Temple's inequality for two electrons on a triangle with a tail

The bonds ⟨ij⟩ are 1–2, 1–3, 2–3, 3–4. An up and a down electron hop with amplitude −t, and have energy U on the same site and V on bonded sites. Enclose the lowest eigenvalue E₀ for
  (a) t = 1; U = 8; V = −1
  (b) t = 1 on 1–2 and 2 elsewhere; U = 6; V = −4

Bounds on energies and overlaps are rounded outwards (lower ones down, upper ones up). Percentages come from the rounded numbers as printed.

(a) Let ψ depend on the particles' sites, in the order named. No off-diagonal element is positive, so by Perron–Frobenius some ground state is nonnegative and has every symmetry. Up to the site permutation (1 2), and exchanging the electrons, the amplitudes (with their weights) are ψ₁ on [1,1] (2), ψ₂ on [1,2] (2), ψ₃ on [1,3] (4), ψ₄ on [1,4] (4), ψ₅ on [3,3] (1), ψ₆ on [3,4] (2), ψ₇ on [4,4] (1). The weight w counts the configurations that share an amplitude. H is symmetric for the squared norm Σ wψ², and ⟨H⟩ = Σ wψ(Hψ)/Σ wψ². On the amplitudes, H acts as
  (Hψ)₁ = 8ψ₁ − 2ψ₂ − 2ψ₃
  (Hψ)₂ = −2ψ₁ − ψ₂ − 2ψ₃
  (Hψ)₃ = −ψ₁ − ψ₂ − 2ψ₃ − ψ₄ − ψ₅
  (Hψ)₄ = −ψ₃ − ψ₄ − ψ₆
  (Hψ)₅ = −4ψ₃ + 8ψ₅ − 2ψ₆
  (Hψ)₆ = −2ψ₄ − ψ₅ − ψ₆ − ψ₇
  (Hψ)₇ = −2ψ₆ + 8ψ₇

Delete row and column 3. What is left maps (1, 2, 3, 1, 5, 1) to (4, −4, −8, −2, −13, −2), so none of its levels is below the smallest entry-by-entry ratio of the second vector to the first (Barta). By interlacing, the second level of these equations is at least β = −8/3. Then ⟨(H − E₀)(H − β)⟩ ≥ 0 gives E₀ ≥ ⟨H⟩ − σ²/(β − ⟨H⟩), for a state of variance σ² with ⟨H⟩ < β (Temple), while E₀ ≤ ⟨H⟩.

ψ = (1, 3, 4, 2, 2, 2, 0) has Hψ = (−6, −13, −16, −8, −4, −8, −4), and
  ⟨ψ|ψ⟩ = 2 + 18 + 64 + 16 + 4 + 8 = 112
  ⟨ψ|Hψ⟩ = −12 − 78 − 256 − 64 − 8 − 32 = −450
  ⟨Hψ|Hψ⟩ = 72 + 338 + 1024 + 256 + 16 + 128 + 16 = 1850
So ⟨H⟩ = −450/112 = −225/56 ≤ −4.0178 and σ² = 1850/112 − (450/112)² ≈ 0.3747. In terms of the three sums, Temple's bound is (β⟨ψ|Hψ⟩ − ⟨Hψ|Hψ⟩)/(β⟨ψ|ψ⟩ − ⟨ψ|Hψ⟩), so E₀ ≥ [−(8/3)·(−450) − 1850]/[−(8/3)·112 + 450] = −975/227 ≥ −4.2952.

ψ = (4, 11, 13, 6, 5, 6, 1) has Hψ = (−16, −45, −52, −25, −24, −24, −4), and
  ⟨ψ|ψ⟩ = 32 + 242 + 676 + 144 + 25 + 72 + 1 = 1192
  ⟨ψ|Hψ⟩ = −128 − 990 − 2704 − 600 − 120 − 288 − 4 = −4834
  ⟨Hψ|Hψ⟩ = 512 + 4050 + 10816 + 2500 + 576 + 1152 + 16 = 19622
So ⟨H⟩ = −4834/1192 = −2417/596 ≤ −4.0553 and σ² = 19622/1192 − (4834/1192)² ≈ 0.0154. Then E₀ ≥ [−(8/3)·(−4834) − 19622]/[−(8/3)·1192 + 4834] ≥ −4.0665. This state's squared overlap with the ground state is at least (β − ⟨H⟩)/(β − E₀) (Eckart), and so by the lower bound at least 0.991.

Hence −4.0665 ≤ E₀ ≤ −4.0553, a gap of 0.37% of the trial energy's depth below the best unsymmetrized configuration (at −1). Numerically (uncertified) E₀ ≈ −4.0570, so the lower bound has 85% of the slack.

(b) Now
  (Hψ)₁ = 6ψ₁ − 2ψ₂ − 4ψ₃
  (Hψ)₂ = −2ψ₁ − 4ψ₂ − 4ψ₃
  (Hψ)₃ = −2ψ₁ − 2ψ₂ − 5ψ₃ − 2ψ₄ − 2ψ₅
  (Hψ)₄ = −2ψ₃ − ψ₄ − 2ψ₆
  (Hψ)₅ = −8ψ₃ + 6ψ₅ − 4ψ₆
  (Hψ)₆ = −4ψ₄ − 2ψ₅ − 4ψ₆ − 2ψ₇
  (Hψ)₇ = −4ψ₆ + 6ψ₇

Delete row and column 3. What is left maps (1, 1, 1, 1, 3, 1) to (4, −6, −7, −6, −20, −6), so β = −7.

ψ = (1, 3, 3, 1, 2, 2, 0) has Hψ = (−12, −26, −29, −11, −20, −16, −8), and
  ⟨ψ|ψ⟩ = 2 + 18 + 36 + 4 + 4 + 8 = 72
  ⟨ψ|Hψ⟩ = −24 − 156 − 348 − 44 − 40 − 64 = −676
  ⟨Hψ|Hψ⟩ = 288 + 1352 + 3364 + 484 + 400 + 512 + 64 = 6464
So ⟨H⟩ = −676/72 = −169/18 ≤ −9.3888 and σ² = 6464/72 − (676/72)² ≈ 1.6265. Then E₀ ≥ [−7·(−676) − 6464]/[−7·72 + 676] = −433/43 ≥ −10.0698.

ψ = (5, 12, 14, 5, 9, 8, 2) has Hψ = (−50, −114, −132, −49, −90, −74, −20), and
  ⟨ψ|ψ⟩ = 50 + 288 + 784 + 100 + 81 + 128 + 4 = 1435
  ⟨ψ|Hψ⟩ = −500 − 2736 − 7392 − 980 − 810 − 1184 − 40 = −13642
  ⟨Hψ|Hψ⟩ = 5000 + 25992 + 69696 + 9604 + 8100 + 10952 + 400 = 129744
So ⟨H⟩ = −13642/1435 ≤ −9.5066 and σ² = 129744/1435 − (13642/1435)² ≈ 0.0381. Then E₀ ≥ [−7·(−13642) − 129744]/[−7·1435 + 13642] ≥ −9.5219. This state's squared overlap with the ground state is at least 0.993.

Hence −9.5219 ≤ E₀ ≤ −9.5066, a gap of 0.28% of the trial energy's depth below the best unsymmetrized configuration (at −4). Numerically E₀ ≈ −9.5090, so the lower bound has 84% of the slack.